Coupled CH₃ tops in 3,4-dimethylisoxazole

In 3,4-dimethylisoxazole (SMILES Cc1conc1C), top 1 is a CH₃ on C and top 2 a CH₃ on C, with top 1 nearer to the N atom. Let φᵢ be top i's angle from the potential's minimum, right-handed about the bond that points out to it. With pᵢ = −i∂/∂φᵢ, yᵢ = 1 − cos 3φᵢ and sᵢ = sin 3φᵢ, the model on the torus is, in cm⁻¹,

H = 5.38p₁² + 5.42p₂² + 0.07p₁p₂ + 186y₁ + 149y₂ + 12y₁y₂ − 2s₁s₂.

The potential was fitted to MP2/def2-TZVP energies of relaxed structures (rms error 3 cm⁻¹), and the kinetic terms come from the moments of inertia; the rounded numbers define H. Each pᵢ is conserved modulo 3. Let E(σ₁,σ₂) be the lowest level with pᵢ ≡ σᵢ, and bound E(0,0), E(1,0), E(0,1), E(1,1) and E(1,−1) well enough to order them. All claims are about this model, not about experiment.

Bounds, including derived ones and the separated tops' levels, are rounded outwards (lower ones down, upper ones up), unless marked ≈. The percentage comes from the printed numbers.

First separate the tops, using 0.07p₁p₂ ≥ −0.035(p₁² + p₂²), 12y₁y₂ ≥ 0 and −2s₁s₂ ≥ −(s₁² + s₂²). Then H ≥ h₁ + h₂, with h₁ = 5.345p₁² + 186y₁ − s₁² and h₂ = 5.385p₂² + 149y₂ − s₂². Plane waves with a bounded tail give their two lowest levels from below: h₁ has 63.439 and 183.662 for σ = 0, and 63.453 and 183.177 for σ = ±1; h₂ has 56.554 and 163.26 for σ = 0, and 56.594 and 162.103 for σ = ±1. The sum of the two tops' lowest levels bounds a sector's lowest level. The smaller sum with one top excited, β, bounds its next level.

sector | separable bound | β
(0,0) | 119.993 | 226.699
(1,0) | 120.007 | 226.713
(0,1) | 120.033 | 225.542
(1,1) | 120.047 | 225.556
(1,−1) | 120.047 | 225.556

Against the upper bound E(0,0) ≤ 121.365481 found below, this is 1.37 too low (1.1% of E(0,0), in 400 ms), whereas the product state closest to the last Ritz vector below gives E(0,0) ≤ 121.3705, 0.0050 higher. Switching on one coupling at a time (uncertified), 0.07p₁p₂ moves the level by −0.00059 and leaves a slack of 0.37; 12y₁y₂ moves the level by 0.44 and leaves a slack of 0.44; −2s₁s₂ moves the level by −0.0014 and leaves a slack of 0.57.

In waves with pᵢ = σᵢ + 3kᵢ, the diagonal is the kinetic energy plus 347, and the elements for a step in (p₁, p₂) are −99 for ±(3, 0), −80.5 for ±(0, 3), 3.5 for ±(3, 3) and 2.5 for ±(3, −3). Keep |kᵢ| ≤ M. The Ritz vector's mean and variance, evaluated exactly, go into Temple's inequality with β. In the table it first beats the separable bound at M = 3, where it is 121.3821 − 14.463/(226.699 − 121.3821) ≈ 121.245 for E(0,0). Differences between sectors are taken before the levels' bounds are rounded.

M | E(0,0) | E(1,0) − E(0,0) | E(0,1) − E(0,0) | E(1,1) − E(1,−1) | time
1 | [71, 143] | [−74, 74] | [−75, 74] | [−82, 82] | 8 ms
2 | [117.4, 122.4] | [−6, 6] | [−6, 6] | [−8, 8] | 20 ms
3 | [121.24, 121.39] | [−0.21, 0.17] | [−0.14, 0.19] | [−0.28, 0.28] | 30 ms
4 | [121.3641, 121.3656] | [0.0110, 0.0158] | [0.0374, 0.0409] | [−0.0038, 0.0038] | 50 ms
5 | [121.365473, 121.365481] | [0.014099, 0.014127] | [0.039357, 0.039374] | [−2.3×10⁻⁵, 2.4×10⁻⁵] | 80 ms
6 | [121.365480, 121.365481] | [0.014118, 0.014119] | [0.039366, 0.039367] | [7.2×10⁻⁷, 8.7×10⁻⁷] | 100 ms
7 | [121.365480, 121.365481] | [0.014118, 0.014119] | [0.039366, 0.039367] | [7.9166×10⁻⁷, 7.9189×10⁻⁷] | 200 ms

The sign of E(1,0) − E(0,0) is fixed at M = 4, the sign of E(0,1) − E(0,0) is fixed at M = 4 and the sign of E(1,1) − E(1,−1) is fixed at M = 6. The last row's bounds also put E(0,1) − E(1,0) in [0.025248, 0.025249] and E(1,−1) − E(0,1) in [0.014122, 0.014123], so the order in 3,4-dimethylisoxazole is E(0,0) < E(1,0) < E(0,1) < E(1,−1) < E(1,1). The splitting E(1,0) − E(0,0) is 423.24 to 423.28 MHz. For independent tops the splittings would add; here the mean of E(1,±1) departs from that by an amount in [4.04×10⁻⁶, 4.05×10⁻⁶]. Alone, and uncertified, 0.07p₁p₂ would make E(1,1) − E(1,−1) equal to 1.1×10⁻⁶, and −2s₁s₂ to 8.0×10⁻¹².

Gaps and ratios use the printed bounds unless stated. Intermediate decimals and uncertified values are each rounded from full precision. The conclusions use the row M = 7.